Handy–Bessis bounds for the potential 0.5x⁴ − 0.25x² + 5x on x > 0

A particle is held in x > 0 by a hard wall, where ψ = 0. It has H = p² + V, with V = 0.5x⁴ − 0.25x² + 5x and ħ = 2m = 1. Bound the lowest level, E₀.

Bounds, including derived ones, are rounded outwards (lower ones down, upper ones up). Widths come from the printed numbers.

The lowest state has no node, so μₜ = ∫xᵗψ dx are the moments of a positive measure. For a test function h, (H − E)h = R with
  R = −h″ + (0.5x⁴ − 0.25x² + 5x − E)h.
At E = E₀, ∫Rψ dx = −σh(0), where σ = |ψ′| at x = 0. Taking h = xᵗ gives
  0.5μₜ₊₄ − 0.25μₜ₊₂ + 5μₜ₊₁ − Eμₜ − t(t − 1)μₜ₋₂ + σδₜ₀ = 0
With μ₀ = 1, in terms of E, μ₁, μ₂, μ₃ and μ₄,
  σ = E − 5μ₁ + 0.25μ₂ − 0.5μ₄
  μ₅ = 2Eμ₁ − 10μ₂ + 0.5μ₃
  μ₆ = 4 + 2Eμ₂ − 10μ₃ + 0.5μ₄
  μ₇ = 12μ₁ + Eμ₁ − 5μ₂ + 0.25μ₃ + 2Eμ₃ − 10μ₄

Their Hankel matrix must be positive, also when weighted by x. For instance,
  μ₃μ₅ − μ₄² = 2Eμ₁μ₃ − 10μ₂μ₃ + 0.5μ₃² − μ₄² ≥ 0
  μ₄μ₆ − μ₅² = 4μ₄ − 4E²μ₁² + 40Eμ₁μ₂ − 2Eμ₁μ₃ − 100μ₂² + 10μ₂μ₃ + 2Eμ₂μ₄ − 0.25μ₃² − 10μ₃μ₄ + 0.5μ₄² ≥ 0
Where that fails, some h has R > 0 and is not negative at a wall, which the integral above forbids at E₀. At E = 6,
  h = x⁴ + 10x³ − 50x² + 56x + 1
  h″ = 12x² + 60x − 100
  R = 0.5x⁸ + 5x⁷ − 25.25x⁶ + 30.5x⁵ + 57x⁴ − 324x³ + 567.75x² − 391x + 94
R is positive for x > 0, with minimum 2.5 at x ≈ 0.602. As h > 0 too, the local energy E + R/h exceeds E, and E₀ > 6 (Barta).
At E = 8,
  h = x⁶ + 3000x⁵ − 16000x⁴ + 25000x³ − 1000x² − 17200x + 100
  h″ = 30x⁴ + 60000x³ − 192000x² + 150000x − 2000
  R = 0.5x¹⁰ + 1500x⁹ − 8000.25x⁸ + 11755x⁷ + 18492x⁶ − 118850x⁵ + 253270x⁴ − 260700x³ + 113975x² − 11900x + 1200
R is positive for x > 0, with minimum 490 at x ≈ 1.11. Here h(0) = 100, and h changes sign at x ≈ 0.00581 and 1.73. Kept only where h < 0, so that hR < 0, the test function is a trial state of energy below E, so E₀ < 8.
The table has the best bounds found as more moments are used, each with an exactly checked h. Diagonalization guides the search for E. The interval's width is relative to the first excitation energy, E₁ − E₀ ≈ 7.62.

moments up to | matrix size | E₀ | width | seconds
x⁴ | 3 | ≥ −0.1 | — | 0.02
x⁶ | 4 | ≥ −0.1 | — | 0.02
x⁸ | 5 | ≥ 6.3 | — | 0.04
x¹⁰ | 6 | [7.13, 7.75] | 0.081 | 0.05
x¹² | 7 | [7.17, 7.273] | 0.014 | 0.05
x¹⁴ | 8 | [7.2626, 7.2653] | 3.5×10⁻⁴ | 0.07
x¹⁶ | 9 | [7.26275, 7.26351] | 1.0×10⁻⁴ | 0.07
x²⁰ | 11 | [7.263117, 7.2631474] | 4.0×10⁻⁶ | 0.1
x²⁴ | 13 | [7.2631437, 7.26314439] | 9.1×10⁻⁸ | 0.1

With moments up to x¹⁰: without the matrix weighted by x, only E₀ ≥ 5.2 is found. Any positive factor may multiply both the measure and the test function, which changes the recursion. With moments up to x¹⁰, and factors scaled to the diagonalized state's size:

factor | E₀ | width
exp(−0.8x) | [6.93, 7.33] | 0.052
exp(−2x) | [7.217, 7.54] | 0.042
exp(−5x) | [7.12, 8.0] | 0.12
exp(−0.4x²) | [7.251, 7.303] | 0.0068
exp(−x²) | [7.257, 7.279] | 0.0029
exp(−2x²) | [−31.1, 7.8] | 5.1

With the factor exp(−x²),
  R = −h″ + 4xh′ + (0.5x⁴ − 4.25x² + 5x + 2 − E)h
  0.5μₜ₊₄ − 4.25μₜ₊₂ + 5μₜ₊₁ + [2(2t + 1) − E]μₜ − t(t − 1)μₜ₋₂ + σδₜ₀ = 0
At E = 7.17,
  h = x⁴ + 50x³ − 60x² + 340x + 0.6
  h′ = 4x³ + 150x² − 120x + 340
  h″ = 12x² + 300x − 120
  R = 0.5x⁸ + 25x⁷ − 34.25x⁶ − 37.5x⁵ + 516.13x⁴ − 1403.5x³ + 1515.65x² − 694.8x + 116.898
R is positive for x > 0, with minimum 2.9 at x ≈ 1.09. Also h > 0, so E₀ > 7.17.
At E = 7.285,
  h = x⁶ + 1000x⁵ − 3100x⁴ + 1900x³ − 50x² − 13000x + 2
  h′ = 6x⁵ + 5000x⁴ − 12400x³ + 5700x² − 100x − 13000
  h″ = 30x⁴ + 20000x³ − 37200x² + 11400x − 100
  R = 0.5x¹⁰ + 500x⁹ − 1554.25x⁸ − 3295x⁷ + 18168.715x⁶ − 15360x⁵ − 23533x⁴ + 47758.5x³ − 27944.25x² + 5315x + 89.43
R is positive for x > 0, with minimum 20 at x ≈ 0.562. Here h(0) = 2, and h changes sign at x ≈ 1.54×10⁻⁴ and 2.96, so E₀ < 7.285.

moments up to | E₀ with this factor | width | seconds
x⁴ | ≥ 1.9 | — | 0.02
x⁶ | ≥ 1.9 | — | 0.2
x⁸ | [7.19, 7.58] | 0.051 | 0.03
x¹⁰ | [7.257, 7.279] | 0.0029 | 0.05
x¹² | [7.26297, 7.2657] | 3.6×10⁻⁴ | 0.05
x¹⁴ | [7.263124, 7.26324] | 1.5×10⁻⁵ | 0.06
x¹⁶ | [7.263128, 7.2631456] | 2.3×10⁻⁶ | 0.07
x²⁰ | [7.26314427, 7.26314438] | 1.4×10⁻⁸ | 0.1

Let E* be the lowest level for V = 0.5x⁴ − 0.125x² + 5x. With test functions exp(−x²) h,
  R = −h″ + 4xh′ + (0.5x⁴ − 4.125x² + 5x + 2 − E)h
  0.5μₜ₊₄ − 4.125μₜ₊₂ + 5μₜ₊₁ + [2(2t + 1) − E]μₜ − t(t − 1)μₜ₋₂ + σδₜ₀ = 0
  σ = −2 + E − 5μ₁ + 4.125μ₂ − 0.5μ₄
  μ₅ = −12μ₁ + 2Eμ₁ − 10μ₂ + 8.25μ₃
  μ₆ = 4 − 20μ₂ + 2Eμ₂ − 10μ₃ + 8.25μ₄
At E = 7.27,
  h = x⁴ + 40x³ − 53x² + 300x + 0.4
  h′ = 4x³ + 120x² − 106x + 300
  h″ = 12x² + 240x − 106
  R = 0.5x⁸ + 20x⁷ − 30.625x⁶ − 10x⁵ + 429.555x⁴ − 1233.3x³ + 1341.66x² − 619x + 103.892
R is positive for x > 0, with minimum 1.8 at x ≈ 0.477. Also h > 0, so E* > 7.27.
At E = 7.8,
  h = x⁴ + 10x³ − 10x² − 130x + 0.1
  h′ = 4x³ + 30x² − 20x − 130
  h″ = 12x² + 60x − 20
  R = 0.5x⁸ + 5x⁷ − 9.125x⁶ − 101.25x⁵ + 101.5x⁴ + 548.25x³ − 684.4125x² + 174.5x + 19.42
R is positive for x > 0, with minimum 0.18 at x ≈ 0.654. Here h(0) = 0.1, and h changes sign at x ≈ 7.69×10⁻⁴ and 3.50, so E* < 7.8.
Moments up to x²⁰ put E* in [7.36039897, 7.36039907], and E* − E₀ in [0.09725459, 0.09725480].